Degenerate orbitals and ferromagnetism on a graph of nine sites and twelve bonds

N electrons have the one-particle Hamiltonian T for each spin, and a repulsion U > 0 on every site. Find the lowest eigenvalue E₀ and all ground states for
  T = (c₁†c₂ + c₁†c₃ + c₁†c₄ + c₂†c₃ + c₂†c₆ − c₂†c₇ + c₃†c₉ + c₄†c₅ − c₅†c₆ − c₆†c₇ + c₇†c₈ + c₈†c₉ + h.c.); N = 2

With b = c₁ + c₂ + c₃, c₁ + c₄, c₄ + c₅, c₅ − c₆, c₂ + c₆ − c₇, c₇ + c₈, c₈ + c₉, c₃ + c₉, Σ b†b has T's hoppings and the diagonal (2, 2, 2, 2, 2, 2, 2, 2, 2). So T = Σ b†b − 2Σ c†c, and as the squares and the repulsion are nonnegative, E₀ ≥ −2N = −4. Equality requires that no site is doubly occupied, and that all electrons are in orbitals that every b annihilates. These are spanned by
  φ₁ = (1, −1, 0, −1, 1, 1, 0, 0, 0)
  φ₂ = (0, 1, −1, 0, 0, 0, 1, −1, 1)
Filling each with spin up reaches the bound. Sites 6 and 9 belong to one orbital each, so in a ground state each orbital has just one electron. Where two orbitals overlap, avoiding double occupancy then makes their spins symmetric (Mielke and Tasaki). Overlaps link φ₁ and φ₂ at site 2, so the ground states are one multiplet of spin 1, at E₀ = −4.